When do the charges 1 and −1 bind the state (0,1,3)?

An electron in ℝ³ has H = −½Δ − 1/r_A + 1/r_B in atomic units, with A and B fixed R apart. In ξ = (r_A+r_B)/R and η = (r_B−r_A)/R, that state has axial angular momentum m = 3, no node in ξ and one node in η. We enclose the critical distance R* beyond which its energy E is negative.

Bounds are rounded outwards (lower ones down, upper ones up). Gaps and percentages come from the printed bounds, and the last table's shares are rounded down.

Far apart it is A's n = 5 parabolic state with n₁ = 0 and n₂ = 1, and E ≈ −1/50 + 1/R + 15/(2R²), whose first two terms cancel at R = 50. By scaling, a level once bound stays so as R grows. At zero energy, 2r_Ar_B·H splits into X = −∂(ξ²−1)∂ + 9/(ξ²−1) and Y = −∂(1−η²)∂ + 9/(1−η²) − 2Rη. X is the hyperbolic plane's Laplacian, with the spectrum [¼, ∞). So there are infinitely many levels with one η node if Y's second eigenvalue β is under −¼, and none otherwise.
On series Σ (2l+1)uₗPₗ⁽³⁾(η) of associated Legendre functions, Y has the form Σ C(l+3,6)[(2l+1)(l²+l−2R)uₗ² + 2R(l+4)(uₗ−uₗ₊₁)²], C being a binomial. Dropping squares lowers every eigenvalue, setting coefficients to zero raises it, and the negative pivots of Gaussian elimination count a form's negative eigenvalues. Forms are shown rounded, but their pivots come from the exact ones.

Take R = 35, and drop the squares that reach l ≥ 12. Y + 0.25 leaves a tail ≥ 86.2 and this matrix:
l | diagonal | to l+1 | pivot
3 | 85.75 | −490 | 85.8
4 | 1276 | −3920 | −1524
5 | 9317 | −17640 | 19398
6 | 46137 | −58800 | 30096
7 | 177188 | −161700 | 62307
8 | 567452 | −388080 | 147804
9 | 1584429 | −840840 | 565470
10 | 3972969 | −1681680 | 2.72×10⁶
11 | 5.981×10⁶ | – | 4.94×10⁶
With one negative pivot, β ≥ −0.25, so R* ≥ 35.

Take R = 36, and zero the coefficients with l ≥ 12. Y + 0.25 leaves this matrix:
l | diagonal | to l+1 | pivot
3 | 85.75 | −504 | 85.8
4 | 1276 | −4032 | −1687
5 | 9317 | −18144 | 18956
6 | 46137 | −60480 | 28770
7 | 177188 | −166320 | 50049
8 | 567452 | −399168 | 14749
9 | 1584429 | −864864 | −9.22×10⁶
10 | 3972969 | −1729728 | 4.05×10⁶
11 | 9.134×10⁶ | – | 8.40×10⁶
With 2 negative pivots, β < −0.25, so R* < 36.

With R tuned, longer cuts close in on R*:
Legendre terms | R* ≥ | R* < | gap/R* | time
3 | 21.1 | none | – | 2 ms
5 | 27.1 | 39.2 | 34% | 3 ms
7 | 34.49 | 35.45 | 2.7% | 4 ms
9 | 35.3298 | 35.3359 | 0.017% | 4 ms
11 | 35.335180 | 35.335192 | 3.4×10⁻⁵% | 4 ms
The estimate 50 was 42% too large. Only the dipole moment matters, so for any pair ±q its critical value is between 89.81 and 89.82 debye, at 2.541746 debye to the atomic unit.

Past 35.3, separation at E < 0 encloses the energy:
R | E | share of −1/50, at least | large-R series
39 | [−9.26×10⁻⁵, −9.25×10⁻⁵] | 0.46% | 0.0106
46 | [−0.00103, −0.00102] | 5.1% | 0.00528
57 | [−0.00325, −0.00324] | 16% | −0.000148
71 | [−0.00590, −0.00589] | 29% | −0.00443
110 | [−0.0107, −0.0106] | 53% | −0.0103
180 | [−0.0143, −0.0142] | 71% | −0.0142